Intermediate Hamiltonians for a two-Gaussian nucleon–nucleon potential

In the continuum in three dimensions, H = −41.5∇² + V(r), in MeV and fm, with V(r) = 150e^(−1.5r²) − 240e^(−0.6r²). Bound the lowest level E with ℓ = 0, by splitting off a solvable Coulomb Hamiltonian H₀ and projecting the rest on N functions. Errors, in brackets, are relative to the binding energy.

Bounds are rounded outwards (lower ones down, upper ones up), and the Sturmians' κ and Z in the safe direction. Errors come from the printed numbers.

Write H = H₀ + W with W > 0. By Cauchy–Schwarz, W ≥ Σ|i⟩(B⁻¹)ᵢⱼ⟨j| for any N functions, where Bᵢⱼ = ⟨i|1/W|j⟩. Bazley takes H₀'s lowest eigenstates, so the levels are bounded below by those of an N×N matrix, but capped at the first level of H₀ that is left out. Ritz's upper bound uses ⟨i|W|j⟩ in place of B⁻¹. Integrals and eigenvalues are enclosed in interval arithmetic, and errors are measured from the middle of a validated node count's interval. The tables give that matrix's lowest eigenvalue, the cap, and the resulting bounds.

For ℓ = 0, −26.0271 < E < −26.0270. The base potential −108/r leaves W = 108/r − 240e^(−0.6r²) + 150e^(−1.5r²). H₀'s levels begin −5832/83, −1458/83 and −648/83, and its first two reduced radial functions are r e^(−108r/83) and (1 − 54r/83)r e^(−54r/83). In the first, ⟨1/W⟩ ≈ 0.0565322, whose inverse 17.6890 replaces ⟨W⟩ ≈ 62.8701. For N = 2, with normalized functions, B ≈ [[0.0565322, 0.00303466], [0.00303466, 0.0448202]] and B⁻¹ ≈ [[17.7536, −1.20205], [−1.20205, 22.3928]].
N | matrix's lowest | cap | lower | Ritz
1 | −52.58 | −1458/83 | −52.6 (102%) | −7.3 (72%)
2 | −52.54 | −648/83 | −52.6 (102%) | −13.3 (49%)
3 | −52.53 | −729/166 | −52.6 (102%) | −13.8 (47%)
4 | −52.52 | −5832/2075 | −52.6 (102%) | −14.0 (46%)
6 | −52.52 | −5832/4067 | −52.6 (102%) | −14.1 (46%)

The deeper base −470/r, tuned for N = 6, has the levels −110450/83, −55225/166 and about −147.858. In its lowest state, ⟨1/W⟩ ≈ 0.000610617, whose inverse 1637.69 replaces ⟨W⟩ ≈ 2566.05. For N = 2, with normalized functions, B ≈ [[0.0006106167, −0.0002607529], [−0.0002607529, 0.002748377]] and B⁻¹ ≈ [[1706.841, 161.9369], [161.9369, 379.2149]].
N | matrix's lowest | cap | lower | Ritz
1 | 307.0 | −55225/166 | −333 (1180%) | 1236 (4850%)
2 | −19.71 | −147.858 | −148 (469%) | −5.2 (80%)
3 | −27.72 | −55225/664 | −83.2 (220%) | −24.6 (5.5%)
4 | −27.72 | −4418/83 | −53.3 (105%) | −24.6 (5.5%)
6 | −27.73 | −27.1576 | −27.8 (6.8%) | −24.8 (4.7%)
The cap sets the lower bound on E at N = 1, 2, 3 and 4.

Bound Coulomb states are not complete, but the Sturmians Sₙ, which are r e^(−κr) times Laguerre polynomials orthonormal in the weight 1/r, are. With a base −Z/r, they make H₀ + 41.5κ² diagonal, with entries 83κ(n + 1) − Z for n = 0, 1, …. Projecting W on Sₙ/r then proves E ≥ −41.5κ² if that diagonal plus B⁻¹ is positive, and no omitted entry is negative. Any Z ≥ 102 keeps W positive, and Z is taken about as large as the omitted entries allow. The Ritz column uses its own κ, at which −41.5κ² is its result. For N = 1, κ = 0.88 and Z = 146 give the entries −72.96 and 0.08, and B⁻¹ ≈ 72.9801 lifts the first to 0.020. For N = 2, κ = 0.822 and Z = 204 give the entries −135.774, −67.548 and 0.678. Then B ≈ [[0.007351068, 0.0003607789], [0.0003607789, 0.005566753]], and the sum [[0.694728, −8.84448], [−8.84448, 112.663]] has determinant 0.045.
N | κ | Z | lower | Sturmian Ritz | time
1 | 0.88 | 146 | −32.2 (24%) | −20.3 (22%) | 80 ms
2 | 0.822 | 204 | −28.1 (8.0%) | −22.6 (13%) | 0.2 s
3 | 0.802 | 266 | −26.70 (2.6%) | −23.1 (11%) | 0.4 s
4 | 0.796 | 330 | −26.30 (1.0%) | −24.7 (5.1%) | 0.5 s
6 | 0.7934 | 460 | −26.124 (0.37%) | −25.84 (0.72%) | 0.9 s
From below, three Sturmians beat the best result with six bound states.